Blume–Emery–Griffiths model on the two-sublattice honeycomb lattice, with J₁, J₂, J₂′, K₁ and D

The infinite two-sublattice honeycomb lattice consists of the integer points (x, y) with x − y ≡ 1 (type A) or 2 (type B) mod 3, with metric R² = x² + xy + y². Each site has a spin S = 0 or ±1, and H = Σ J SᵢSⱼ + Σ K Sᵢ²Sⱼ² + Σ D Sᵢ², counting each pair once, with couplings labelled by symmetry class.

class | R² | example | pairs per site
1 | 1 | (1,0) to (0,1), A–B | 3/2
2 | 3 | (1,0) to (0,2), A–A | 3/2
2′ | 3 | (2,0) to (0,1), B–B | 3/2

Bound the ground-state energy per site, E₀, for (J₁, J₂, J₂′, K₁, D) = (8, −5, 4, 4, 9), (6, 1, 2, 1, 3), (−20, 4, 5, 3, 13) and (10, 1, 2, 10, 1).

With spatial averages Q = ⟨S²⟩, C = ⟨SᵢSⱼ⟩ and X = ⟨Sᵢ²Sⱼ²⟩, the energy per site is E = (3/2)J₁C₁ + (3/2)J₂C₂ + (3/2)J₂′C₂′ + (3/2)K₁X₁ + (1/2)DQ_A + (1/2)DQ_B. An inequality that holds in every state of a small cluster can be averaged over all the cluster's symmetry images. That makes it a linear constraint on these moments in any configuration, periodic or not. Below, a, b, c, … are the values on a cluster's sites, in order, and brackets give the classes of their pairs. Each step adds a constraint that the last optimum violates, and minimizes E again. The steps were picked from a wider search, with the final certificate known.

For (8, −5, 4, 4, 9), E = (9/2)Q_A + (9/2)Q_B + 12C₁ − (15/2)C₂ + 6C₂′ + 6X₁. Term by term, E ≥ −51/2 at the moments (Q_A, Q_B, C₁, C₂, C₂′, X₁) = (0, 0, −1, 1, −1, 0).
On the pair a (1,0), b (0,2) [types AA; in class 2], the integer N = b−a has ⟨N⟩ = 0 and ⟨N²⟩ = 2Q_A − 2C₂, so N(N−1) ≥ 0 gives L₁ = Q_A − C₂ ≥ 0. It was −1 at the last optimum; now linear programming gives E ≥ −21 at (1, 0, −1, 1, −1, 0).
On (1,0), (0,1) [types AB; in class 1], ab + a²b² ≥ 0 in all 3² states, so L₂ = C₁ + X₁ ≥ 0. It was −1; now E ≥ −15 at (1, 0, −1, 1, −1, 1).
On the sites of L₂, b² − a²b² ≥ 0 in all 3² states, so L₃ = Q_B − X₁ ≥ 0. It was −1; now E ≥ −21/2 at (1, 1, −1, 1, −1, 1).
On the triangle a (1,0), b (2,0), c (0,1) [types ABB; ab, ac in class 1; bc in 2′], b² + c² + ab + ac + 2bc ≥ 0 in all 3³ states, so L₄ = Q_B + C₁ + C₂′ ≥ 0. It was −1; now E ≥ −9/2 at (1, 1, −1, 1, 0, 1).
On the sites of L₄, 2a² + b² + c² + 2ab + 2ac + 2bc − a²b² − a²c² ≥ 0 in all 3³ states, so L₅ = Q_A + Q_B + 2C₁ + C₂′ − X₁ ≥ 0. It was −1, but (1, 1, −1/2, 1, −1/2, 1/2) still reaches −9/2.
On the sites of L₂, −a² − b² + a²b² ≥ −1 in all 3² states, so L₆ = 1 − Q_A − Q_B + X₁ ≥ 0. It was −1/2; now E ≥ −15/4 at (1, 1/2, −1/2, 1, 0, 1/2).
On the centred triangle a (1,−1), b (1,0), c (2,0), d (0,1) [types BABB], add these lines, whose means follow the arrows:
  2b² → 2Q_A
  a² + c² + d² → 3Q_B
  3(ab + bc + bd) → 9C₁
  2(ac + ad + cd) → 6C₂′
Over 3⁴ states the least sum is 0, so L₇ = 2Q_A + 3Q_B + 9C₁ + 6C₂′ ≥ 0. It was −1; now E ≥ −7/2 at (1, 1/3, −1/3, 1, 0, 1/3).
The certificate is E + 7/2 = (19/4)L₁ + (21/4)L₂ + (9/2)L₄ + (3/4)L₆ + (1/4)L₇ + (11/4)(1 − C₂), in which no term is negative. From above, a search of periodic cells suggests S = +1 at (0,1); S = 0 at (2,0), (1,2); otherwise S = −1, with periods (3,0), (0,3) (6-site √3×√3 cell). Per cell SᵢSⱼ sums to −3 over 9, 9 over 9 and 0 over 9 pairs, which matches the optimum, so E₀ = −7/2.
Relative to the ordering energy (a uniformly random configuration’s energy minus this one’s), 26/3 + 7/2 = 73/6, the gap went 181%, 144%, 95%, 58%, 8.2%, 8.2%, 2.1%, 0, and dropping one constraint reopens it to 33% (L₁), 34% (L₂), 12% (L₄), 4.1% (L₆) or 2.1% (L₇). For general couplings the multipliers are (18J₂′ + 15K₁ + 5D − 15J₁)/12 on L₁, (3J₁ − 6J₂′ + 3K₁ + D)/4 on L₂, (3J₂′ + 3K₁ + D − 3J₁)/2 on L₄, (6J₂′ + 3K₁ − 3J₁ − D)/4 on L₆, (3J₁ − 3K₁ − D)/12 on L₇ and (15J₁ − 18J₂ − 18J₂′ − 15K₁ − 5D)/12 on (1 − C₂). Varying K₁ alone, the proof holds for 3 ≤ K₁ ≤ 5. Above 5 the structure is beaten by S = −1 on type A and S = 0 on type B, with moments (1, 0, 0, 1, 0, 0).

For (6, 1, 2, 1, 3), E = (3/2)Q_A + (3/2)Q_B + 9C₁ + (3/2)C₂ + 3C₂′ + (3/2)X₁. With L₁ to L₇, E ≥ −3 at (3/5, 1, −3/5, −1, 1/5, 3/5).
On the centred triangle a (1,−1), b (1,0), c (2,0), d (0,1) [types BABB; ab, bc, bd in 1; ac, ad, cd in 2′], 2b² + 2ab + ac + ad + 2bc + 2bd + cd ≥ −1 in all 3⁴ states, so L₈ = 1 + 2Q_A + 6C₁ + 3C₂′ ≥ 0. It was −4/5, but (1, 2/3, −2/3, −1, 1/3, 2/3) still reaches −3.
On the centred triangle a (1,0), b (−1,1), c (0,1), d (0,2) [types AABA; ac, bc, cd in 1; ab, ad, bd in 2], 2c² + ab + 2ac + ad + 2bc + bd + 2cd ≥ −1 in all 3⁴ states, so L₉ = 1 + 2Q_B + 6C₁ + 3C₂ ≥ 0. It was −14/3; now E ≥ −6/5 at (1/5, 4/5, 0, −13/15, −7/15, 0).
On the sites of L₉, 2ab + 3ac + 2ad + 3bc + 2bd + 3cd + a²c² + b²c² + c²d² ≥ −2 in all 3⁴ states, so L₁₀ = 2 + 9C₁ + 6C₂ + 3X₁ ≥ 0. It was −16/5; now E ≥ −6/7 at (3/7, 4/7, −8/21, 1/21, 1/7, 8/21).
On the centred triangle a (1,0), b (−1,1), c (0,1), d (0,2) [types AABA], add:
  a² + b² + d² → 3Q_A
  6c² → 6Q_B
  4(ac + bc + cd) → 12C₁
  2(ab + ad + bd) → 6C₂
  −(a²c² + b²c² + c²d²) → −3X₁
Over 3⁴ states the least sum is 0, so L₁₁ = Q_A + 2Q_B + 4C₁ + 2C₂ − X₁ ≥ 0. It was −5/21; now E ≥ −5/6 at (2/3, 2/3, −4/9, 1/9, 1/9, 4/9).
The certificate is E + 5/6 = (5/4)L₂ + (3/10)L₇ + (2/5)L₈ + (1/5)L₉ + (7/60)L₁₀ + (1/10)L₁₁. Take S = −1 at (−1,0), (1,0), (0,2), (0,4); S = +1 at (0,−1), (2,0), (0,1), (1,3); otherwise S = 0, with periods (3,−3), (3,3) (12-site cell). Per cell SᵢSⱼ sums to −8 over 18, 2 over 18 and 2 over 18 pairs, which matches the optimum, so E₀ = −5/6.
Relative to the ordering energy, 8/3 + 5/6 = 7/2, the gap went 62%, 62%, 10%, 0.68%, 0, and dropping one constraint reopens it to 21% (L₂), 8.6% (L₇), 7.6% (L₈), 0.87% (L₉), 10% (L₁₀) or 0.68% (L₁₁). As X₁ = 4/9 + (5/6)L₂ + (2/15)L₇ − (4/15)L₈ − (7/15)L₉ + (13/90)L₁₀ + (4/15)L₁₁, any configuration within ε of E₀ has 4/9 − (7/3)ε ≤ X₁ ≤ 4/9 + (8/3)ε.

For (−20, 4, 5, 3, 13), E = (13/2)Q_A + (13/2)Q_B − 30C₁ + 6C₂ + (15/2)C₂′ + (9/2)X₁. With L₁ to L₁₁, E ≥ −87/2 at (0, 0, 1, −1, −1, 0).
On the sites of L₂, −ab + a²b² ≥ 0 in all 3² states, so L₁₂ = −C₁ + X₁ ≥ 0. It was −1; now E ≥ −65/2 at (0, 1, 1, −1, −1, 1).
On the sites of L₂, a² − a²b² ≥ 0 in all 3² states, so L₁₃ = Q_A − X₁ ≥ 0. It was −1; now E ≥ −26 at (1, 1, 1, −1, −1, 1).
On the sites of L₇, add:
  6b² → 6Q_A
  a² + c² + d² → 3Q_B
  −4(ab + bc + bd) → −12C₁
  2(ac + ad + cd) → 6C₂′
  −(a²b² + b²c² + b²d²) → −3X₁
Over 3⁴ states the least sum is 0, so L₁₄ = 2Q_A + Q_B − 4C₁ + 2C₂′ − X₁ ≥ 0. It was −4; now E ≥ −11 at (1, 1, 1, −1, 1, 1).
On the sites of L₉, 2c² + ab − 2ac + ad − 2bc + bd − 2cd ≥ −1 in all 3⁴ states, so L₁₅ = 1 + 2Q_B − 6C₁ + 3C₂ ≥ 0. It was −6; now E ≥ −11/4 at (6/11, 6/11, 1/11, −17/33, −13/22, 1/11).
On the sites of L₈, 2b² − 2ab + ac + ad − 2bc − 2bd + cd ≥ −1 in all 3⁴ states, so L₁₆ = 1 + 2Q_A − 6C₁ + 3C₂′ ≥ 0. It was −5/22; now E ≥ −47/18 at (4/9, 4/9, 2/27, −13/27, −13/27, 2/27).
On the sites of L₇, add:
  2b² → 2Q_A
  a² + c² + d² → 3Q_B
  −3(ab + bc + bd) → −9C₁
  2(ac + ad + cd) → 6C₂′
Over 3⁴ states the least sum is 0, so L₁₇ = 2Q_A + 3Q_B − 9C₁ + 6C₂′ ≥ 0. It was −4/3; now E ≥ −29/12 at (1/6, 2/3, 1/9, −5/9, −2/9, 1/9).
On the sites of L₁₁, add:
  a² + b² + d² → 3Q_A
  2c² → 2Q_B
  −3(ac + bc + cd) → −9C₁
  2(ab + ad + bd) → 6C₂
Over 3⁴ states the least sum is 0, so L₁₈ = 3Q_A + 2Q_B − 9C₁ + 6C₂ ≥ 0. It was −5/2; now E ≥ −7/6 at (2/3, 2/3, 4/9, 1/9, 1/9, 4/9).
The certificate is E + 7/6 = (25/4)L₁₂ + (7/4)L₁₄ + L₁₅ + (1/6)L₁₆ + (7/12)L₁₇ + (1/2)L₁₈. Take S = −1 where x + y ≡ 0, 1 mod 6; S = +1 for 3, 4; otherwise S = 0 (12-site cell). Per cell SᵢSⱼ sums to 8 over 18, 2 over 18 and 2 over 18 pairs, which matches the optimum, so E₀ = −7/6.
Relative to the ordering energy, 32/3 + 7/6 = 71/6, the gap went 358%, 265%, 210%, 83%, 13%, 12%, 11%, 0, and dropping one constraint reopens it to 27% (L₁₂), 4.9% (L₁₄), 7.0% (L₁₅), 0.21% (L₁₆), 9.7% (L₁₇) or 11% (L₁₈). The simpler choice of S = 0 everywhere has moments (0, 0, 0, 0, 0, 0), so the certificate's nonzero terms are L₁₅ = 1 and L₁₆ = 1, and it lies 1 + (1/6)·1 = 7/6 above the lower bound.

For (10, 1, 2, 10, 1), E = (1/2)Q_A + (1/2)Q_B + 15C₁ + (3/2)C₂ + 3C₂′ + 15X₁. With L₁ to L₁₈, E ≥ −7/5 at (1/5, 4/5, 0, −1/3, −7/15, 0).
On the sites of L₁, a² + b² + 2ab ≥ 0 in all 3² states, so L₁₉ = Q_A + C₂ ≥ 0. It was −2/15; now E ≥ −4/3 at (1/3, 2/3, 0, −1/3, −4/9, 0).
On (1,−1), (2,0), (0,1) [types BBB; all pairs in class 2′], ab + ac + bc ≥ −1 in all 3³ states, so L₂₀ = 1 + 3C₂′ ≥ 0. It was −1/3; now E ≥ −11/10 at (2/5, 2/5, 0, −1/3, −1/3, 0).
On (1,0), (−1,1), (0,2) [types AAA; all pairs in class 2], a² + b² + c² + 2ab + 2ac + 2bc ≥ 0 in all 3³ states, so L₂₁ = Q_A + 2C₂ ≥ 0. It was −4/15; now E ≥ −1 at (2/3, 1/3, 0, −1/3, −1/3, 0).
On the sites of L₂₀, a² + b² + c² + 2ab + 2ac + 2bc ≥ 0 in all 3³ states, so L₂₂ = Q_B + 2C₂′ ≥ 0. It was −1/3; now E ≥ −65/84 at (3/7, 2/3, −2/21, −3/14, −1/3, 2/21).
On the sites of L₉, a² + b² + d² + 2ab + ac + 2ad + bc + 2bd + cd ≥ 0 in all 3⁴ states, so L₂₃ = Q_A + C₁ + 2C₂ ≥ 0. It was −2/21; now E ≥ −3/4 at (1/3, 2/3, 0, −1/6, −1/3, 0).
On the sites of L₇, add:
  −2b² → −2Q_A
  −(ab + bc + bd) → −3C₁
  2(ac + ad + cd) → 6C₂′
  a²b² + b²c² + b²d² → 3X₁
Over 3⁴ states the least sum is −2, so L₂₄ = 2 − 2Q_A − 3C₁ + 6C₂′ + 3X₁ ≥ 0. It was −2/3; now E ≥ −2/3 at (0, 2/3, 0, 0, −1/3, 0).
The certificate is E + 2/3 = (117/8)L₂ + (5/12)L₂₀ + (1/2)L₂₂ + (3/4)L₂₃ + (1/8)L₂₄. Take S = −1 at (0,1); S = +1 at (2,0); otherwise S = 0, with periods (3,0), (0,3) (6-site √3×√3 cell). Per cell SᵢSⱼ sums to 0 over 9, 0 over 9 and −3 over 9 pairs, which matches the optimum, so E₀ = −2/3.
Relative to the ordering energy, 22/3 + 2/3 = 8, the gap went 9.2%, 8.3%, 5.4%, 4.2%, 1.3%, 1.0%, 0, and dropping one constraint reopens it to 68% (L₂), 0.35% (L₂₃) or 1.0% (L₂₄). Dropping just L₂₀ or L₂₂ costs nothing. For general couplings the multipliers are (12K₁ + 6D − 9J₂)/8 on L₂, (6J₂′ + 2D − 9J₂)/12 on L₂₀, (3K₁ + 3D − 3J₁ − 3J₂)/2 on L₂₁, D/2 on L₂₂, (6J₁ + 9J₂ − 6K₁ − 6D)/4 on L₂₃ and (3J₂ − 2D)/8 on L₂₄. Varying J₂′ alone, the proof holds for J₂′ ≥ 7/6.

The searches whose results were kept took 0.6 s.